Rotational levels of ⁷Li⁹Be up to J = 60

For the ²Σ⁺ state of ⁷Li⁹Be, with electron spin ignored, let ρ = r/(2.571 Å) > 0 be the scaled bond length and z = 1 − 1/ρ. At rotational quantum number J, in cm⁻¹,

H_J = 0.6465(−d²/dρ² + J(J + 1)/ρ²) + V, V = 45300z² − 46000z³ − 86000z⁴ − 59400z⁵ + 590000z⁶.

The constant B = 0.6465 belongs to the reduced mass 3.9449 u. V was fitted to B3LYP/def2-TZVPP energies from 2.17 to 3.40 Å (rms error 1 cm⁻¹ about its unrounded minimum) and made to keep a single well outside that range; the rounded numbers define H_J.

Bound the lowest eigenvalue E(J) for J ≤ 60, and the rotational constant B₀ = 0.6465⟨1/ρ²⟩ of the J = 0 state. All claims are about this model, not about experiment.

Bounds, including the coefficients of linear ones, the range of B₀'s percentage change and any figure marked "at least", are rounded outwards (lower ones down, upper ones up). Gaps and percentages come from the printed numbers.

By Sturm's theorem V ≥ 24400z² for all z < 1. The right side is Kratzer's potential, 24400/ρ² − 48800/ρ + 24400. Its 1/ρ² term joins the centrifugal one, leaving a Coulomb problem at any J. With g = 24400/0.6465 = 37741.6860 and n = ½ + √(g + (J + ½)²),

E(J) ≥ 24400·(1 − g/n²).

At J = 0, n = 194.772839 and E ≥ 125.2; at J = 60, n = 203.974657 and E ≥ 2266.0. The curve 23300(z + 0.009)² − 4, also under V and with its own g = 36040.2166, gives a lower bound β on the next level when n is raised by 1.

Trial functions ρ^p exp(−bρ) have rational moments. For J = 0 take p = 261.8 and b = 260, so that (523.6 − k)⟨zᵏ⁺¹⟩ = (3.6 − 2k)⟨zᵏ⟩ + k⟨zᵏ⁻¹⟩ and ⟨z⟩ = 0.00688, ⟨z²⟩ = 0.0019346, ⟨z³⟩ = 2.488×10⁻⁵, ⟨z⁴⟩ = 1.10×10⁻⁵, ⟨z⁵⟩ = 9.81×10⁻⁸ and ⟨z⁶⟩ = 1.05×10⁻⁷. The kinetic energy is 0.6465·260²/522.6 = 83.627 and ⟨V⟩ = 87.636 − 1.144 − 0.949 − 0.006 + 0.062. The sum ε, rounded up below, is an upper bound, and with the variance σ² Temple's lower bound is ε − σ²/(β − ε).

J | Kratzer's bound | p | b | ε | σ² | β | Temple's bound
0 | 125.2 | 261.8 | 260 | 169.23 | 91.8 | 366.6 | 168.76
15 | 278.2 | 260.7 | 258 | 322.05 | 94.8 | 519.8 | 321.56
30 | 707.5 | 257.3 | 252 | 755.35 | 105 | 949.4 | 754.81
45 | 1384.3 | 251.5 | 242 | 1451.49 | 120 | 1625.3 | 1450.79
60 | 2266.0 | 240.2 | 225 | 2380.54 | 149 | 2503.6 | 2379.33

At J = 60 the gap between the bounds, relative to the rotational energy 2211, is 5.2% with Kratzer's curve (300 ms) and 0.055% with Temple's (70 ms, given β). Mixing in the powers ρ^(p−2) to ρ^(p+2) gives [2380.3523, 2380.3563], or 0.00018% (4 ms, given β, p and b), and with ρ^(p−4) to ρ^(p+4) the gap is 5.4×10⁻⁷% (6 ms). Those nine functions give 169.132190 ≤ E(0) ≤ 169.132192, 321.944763 ≤ E(15) ≤ 321.944765, 755.238631 ≤ E(30) ≤ 755.238634, 1451.347178 ≤ E(45) ≤ 1451.347183 and 2380.355864 ≤ E(60) ≤ 2380.355876.

H_J is linear in λ = J(J + 1), so E is a minimum of linear functions and concave in λ. It lies above the chord from λ = 0 to 3660, and below the line given by the J = 0 trial function, whose ⟨1/ρ²⟩ is 520²/(523.6·522.6). For all 61 values of J at once,

169.132 + 0.604159λ ≤ E(J) ≤ 169.23 + 0.638861λ.

At J = 30 (λ = 930) this reads 730.99987 ≤ E ≤ 763.37073. The chord loses 24 there, against 48 for Kratzer's curve.

B₀ is the slope at λ = 0, so it lies between the slopes of the chords on either side. The operator is just as well defined for the unphysical λ = ±¼. Thirteen functions give E ≥ 168.97244725 at λ = −¼, E ≤ 169.13219153 at 0 and E ≥ 169.29193461 at ¼, so 0.6389723 ≤ B₀ ≤ 0.6389772. Zero-point motion thus changes the rotational constant of ⁷Li⁹Be by −1.165% to −1.163%. Dunham's first-order estimate, with ω = 2√(0.6465·45300) and a₁ = −46000/45300 − 2, is B + 3B²(1 + a₁)/ω = 0.639116, too high by at least 0.00013.

Concavity also makes the rigid rotor E(0) + B₀λ an upper bound. Its certified excess, beside the usual centrifugal estimate (0.6465²/45300)λ², is:

J | excess | estimate
15 | [0.5407, 0.5420] | 0.53145
30 | [8.1377, 8.1424] | 7.980
45 | [40.457, 40.468] | 39.535
60 | [127.414, 127.433] | 123.60

At J = 60 the estimate is too low by at least 3.8.

Gaps and ratios use the printed bounds unless stated. Intermediate decimals and uncertified values are each rounded from full precision.